The spectral gap from a supersymmetric partner

(a) On the line let W = −(1/2)e^(−x) − 1/2 + (1/4)e^x and H₋ = −d²/dx² + W² − W′. Bound the gap Δ above its ground state.
(b) As in (a), with W = −2e^(−x) − 1/2 + (1/4)e^x.

Bounds are rounded outwards (lower ones down, upper ones up). Percentages come from the rounded numbers as printed.

(a) With Q = d/dx + W, H₋ = Q†Q annihilates the normalizable exp(−∫W). QQ† has the same spectrum without that zero, so Δ is the lowest level of H = QQ† = −d²/dx² + V, with V = W² + W′. Put y = e^(−x) > 0, so that y′ = −y and V = y²/4 + y + 1/(16y²).

As H = H₋ + 2W′ and
  y(2W′ − 7/5) = y² − 7y/5 + 1/2 = (y − 7/10)² + 1/100 ≥ 0
the Bakry–Émery bound is Δ ≥ 7/5 = 1.4.

For real w(x), integrating ‖ψ′ + wψ‖² by parts gives H = A†A + U, with A = d/dx + w and U = V + w′ − w². As A†A ≥ 0, Δ ≥ inf U, and a number lies under U if the difference can be written with no negative term.

With w = by + a/y, U = (1/4 − b²)y² + (1 − b)y − 2ab + a/y + (1/16 − a²)/y², and inf U is largest near a = 0.250 and b = −0.500. For w = 1/(4y) − y/2,
  w′ = y/2 + 1/(4y) and w² = y²/4 − 1/4 + 1/(16y²)
  U = 3y/2 + 1/4 + 1/(4y)
  y(U − 29/20) = 3y²/2 − 6y/5 + 1/4 = (3/2)(y − 2/5)² + 1/100 ≥ 0
so Δ ≥ 29/20 = 1.45.

No orthogonality is needed for an upper bound on the partner. Take ψ = φ = y² e^(−3y), so that ψ′/φ = 3y − 2. Averaging over the normalized φ², ⟨yⁿ⁺¹⟩/⟨yⁿ⟩ = (n + 4)/6, so ⟨1/y²⟩ = 6, ⟨y⟩ = 2/3 and ⟨y²⟩ = 5/9. Then
  kinetic = ⟨9y² − 12y + 4⟩ = 5 − 8 + 4 = 1
  potential = ⟨y²/4 + y + 1/(16y²)⟩ = 5/36 + 2/3 + 3/8 = 85/72
and Δ ≤ 1 + 85/72 = 157/72 < 2.19.

So 1.45 ≤ Δ ≤ 2.19, a gap of 39% of Δ itself. Numerically (uncertified) Δ ≈ 1.913. On the same scale the lower bounds 1.40 and 1.45 miss it by 27% and 24%, and the upper by 14%.

(b) Put y = e^(−x) > 0, so that y′ = −y and V = 4y² + 4y − 3/4 + 1/(16y²).

As H = H₋ + 2W′ and
  y(2W′ − 14/5) = 4y² − 14y/5 + 1/2 = 4(y − 7/20)² + 1/100 ≥ 0
the Bakry–Émery bound is Δ ≥ 14/5 = 2.8.

With w = ky + b + a/y, U = (4 − k²)y² + (−2bk − k + 4)y − 2ak − b² − 3/4 + (a − 2ab)/y + (1/16 − a²)/y², and inf U is largest near a = 0.250, b = −0.295 and k = −2.00. For w = −2y − 1/4 + 1/(4y),
  w′ = 2y + 1/(4y) and w² = 4y² + y − 15/16 − 1/(8y) + 1/(16y²)
  U = 5y + 3/16 + 3/(8y)
  y(U − 23/8) = 5y² − 43y/16 + 3/8 = 5(y − 43/160)² + 71/5120 ≥ 0
so Δ ≥ 23/8 > 2.87.

Take ψ = φ = y³ e^(−9y), so that ψ′/φ = 9y − 3. Averaging over the normalized φ², ⟨yⁿ⁺¹⟩/⟨yⁿ⟩ = (n + 6)/18, so ⟨1/y²⟩ = 81/5, ⟨y⟩ = 1/3 and ⟨y²⟩ = 7/54. Then
  kinetic = ⟨81y² − 54y + 9⟩ = 21/2 − 18 + 9 = 3/2
  potential = ⟨4y² + 4y − 3/4 + 1/(16y²)⟩ = 14/27 + 4/3 − 3/4 + 81/80 = 4567/2160
and Δ ≤ 3/2 + 4567/2160 = 7807/2160 < 3.62.

So 2.87 ≤ Δ ≤ 3.62, a gap of 22% of Δ itself. Numerically (uncertified) Δ ≈ 3.336. On the same scale the lower bounds 2.80 and 2.87 miss it by 16% and 14%, and the upper by 8.5%.